A moment bootstrap for the t–J–V model on the square lattice at n = 2/3

Spin-½ electrons move on an infinite two-dimensional lattice, and the operators c are projected so that no site is doubly occupied. The bond vectors, in the lattice basis, are (1,0), (0,1). Each site has four bonds.

  H = Σ_bonds [−t T_ij + V n_i n_j + J(S_i·S_j − (1/4) n_i n_j)],

with T_ij = Σ_σ (c†_iσ c_jσ + h.c.), n_i = n_i↑ + n_i↓ and S_i the spin at i. Here t = 1, V = 1 and J = 0.2. There are n = 2/3 electrons per site, and e is the ground-state energy per site. Which families of operators raise the lower bound on e most?

Bounds on e are rounded outwards (lower ones down, upper ones up), and a tiny safety margin can shift even round values. Gaps and percentages come from the rounded bounds.

For any operators O_a, the matrix ⟨O_a† O_b⟩ is positive semidefinite. The expectation values (moments) of a ground state averaged over the symmetries of H obey this. So the least energy of all symmetric moments that do, and that have the given density, is a lower bound, which a sum of squares certifies. Sites are named by position, so 10 is the site at (1,0). The equation of motion
  [c↑(11), H] = −[c↑(01) + c↑(10) + c↑(12) + c↑(21)] + 0.95 [n(01) + n(10) + n(12) + n(21)] c↑(11) + 0.1([S(01) + S(10) + S(12) + S(21)]·σ c(11))↑ + 0.5 n(11) [c↑(01) + c↑(10) + c↑(12) + c↑(21)] − (S(11)·σ [c(01) + c(10) + c(12) + c(21)])↑
suggests which O to try, with σ the Pauli matrices.

Positive density matrices on single bonds, kept throughout, give e ≥ −0.8001. At that optimum the amplitudes g = ⟨c†_i↑ c_j↑⟩ around a site have Σg² = 4 × 0.1667² ≈ 0.111, within Pauli's limit ⟨n↑⟩(1 − ⟨n↑⟩) = 0.333 × 0.667 ≈ 0.222. Operators are taken from windows: those of radius 0 to 4, counted in bonds, around the sites 00 01 hold 2, 8, 18, 32 and 50 sites. Taking as O every c_i and c†_i in the largest window gives −0.5837. That optimum has Σg² = 4 × 0.140² ≈ 0.078. The site is empty, spin up or spin down with probabilities 0.333, 0.3335 and 0.3335, and Cauchy–Schwarz limits Σg² to 0.333 × 0.3335 ≈ 0.111. With windows of radius 0, 1, 2, 3 and 4 this bound is −0.8001, −0.8001, −0.6519, −0.6048 and −0.5837.

Upper bounds come from trial states. Uncorrelated sites, filled at random, have energy 38/45. A Fermi sea with one fixed spin direction on each site (a net spin of 0.33 per site) gives e ≤ 0.0685. Separate strips holding 7/8 of the bonds, in matrix-product states of bond dimension 120, give e ≤ 0.0251. A gap is the distance from a lower bound to 0.0251, relative to the energy 38/45 − 0.0251 ≈ 0.8193 gained over the uncorrelated sites.

Each round now tries every remaining family and keeps the best. One-site operators fill the window of radius 3, and the others that of radius 2, which has 25 bonds. Here a pair i, j is a bond; a triple i, j, k is any three connected sites; l is two bonds from i; ñ_i = n_i − 2/3. Adjoints and all spin components are included. The 5-site ρ is the density matrix of the sites 00 01 02 10 11. A ground state also has ⟨[H, O]⟩ = 0, which is tried for number-conserving O of low degree whose equation needs no new moments. Each entry is the rise of the rounded lower bound, in percent of the distance 0.6088 from −0.5837 to the upper bound, and 0 stands for anything under 0.05.
family | new moments at first | round 1 | round 2 | round 3 | round 4 | round 5
{n_i, S_i, c†_i c_j} | 151 | 29.9 | 8.7 | 2.8 | 0.4 | kept
c_i c_j | 40 | 0 | 0.7 | 0.1 | 0 | 0
ñ_i c_j | 112 | 34.4 | 4.1 | 10.1 | kept | kept
S_i c_j | 167 | 46.0 | 9.9 | kept | kept | kept
ñ_i ñ_j | 22 | 0 | 0 | 0 | 0 | 0.4
c_i c_j c_k | 443 | 0 | 3.9 | 0.5 | 0 | 0.1
c_i c_l | 99 | 0 | 0.1 | 0 | 0 | 0
5-site ρ | 454 | 47.8 | kept | kept | kept | kept
⟨[H, O]⟩ = 0 | 0 | no equations | 0.6 | 1.3 | 0.1 | 0.1
Once S_i c_j is in, the gain from ñ_i c_j grows from 4.1% to 10.1%. Once 5-site ρ is in, the gain from c_i c_j c_k grows from 0% to 3.9%. Most of what S_i c_j offered in round 1 is also supplied by 5-site ρ. Most of what ñ_i c_j offered in round 1 is also supplied by 5-site ρ.

In the ladder each row adds to those above it. The last columns are some uncertified means at one optimum. Sums and limits use their unrounded values.
added | moments | largest matrix | seconds for this solve alone | lower bound | gap | T_ij | S_i·S_j | n_i n_j | Σg² | its Cauchy–Schwarz limit
bonds only | 4 | 2 | <0.1 | −0.8001 | 101% | 0.667 | −0.250 | 0.333 | 0.111 | 0.111
c_i | 32 | 50 | <0.1 | −0.5837 | 74% | 0.559 | −0.250 | 0.333 | 0.078 | 0.111
5-site ρ | 486 | 50 | 0.4 | −0.2929 | 39% | 0.489 | −0.092 | 0.381 | 0.060 | 0.111
S_i c_j | 622 | 100 | 0.8 | −0.2325 | 31% | 0.442 | −0.090 | 0.362 | 0.049 | 0.111
ñ_i c_j | 779 | 150 | 2 | −0.1713 | 24% | 0.427 | −0.100 | 0.380 | 0.046 | 0.111
{n_i, S_i, c†_i c_j} | 901 | 150 | 3 | −0.1689 | 24% | 0.426 | −0.100 | 0.380 | 0.045 | 0.111
ñ_i ñ_j | 950 | 150 | 2 | −0.1667 | 23% | 0.427 | −0.098 | 0.382 | 0.046 | 0.111
all the others at once | 1461 | 150 | 9 | −0.1662 | 23% | 0.427 | −0.097 | 0.383 | 0.046 | 0.111

From the bound −0.1667 after round 5, leaving out c_i costs 0.0638; S_i c_j costs 0.0580; ñ_i c_j costs 0.0335; 5-site ρ costs 0.0080; {n_i, S_i, c†_i c_j} costs 0.0046; ñ_i ñ_j costs 0.0022.

The gap 0.1913 of the best bound splits among the terms of H by the difference of their uncertified means:
term | coefficient per site | mean in the bound | in the best trial state | part of the gap
T_ij | −2 | 0.427 | 0.356 | 0.142
S_i·S_j | 0.4 | −0.097 | −0.046 | 0.020
n_i n_j | 1.9 | 0.383 | 0.398 | 0.029

Result: −0.1662 ≤ e ≤ 0.0251, a gap of 23%. The best mean-field energy found, 0.0685, is too high by 0.0434 to 0.2347.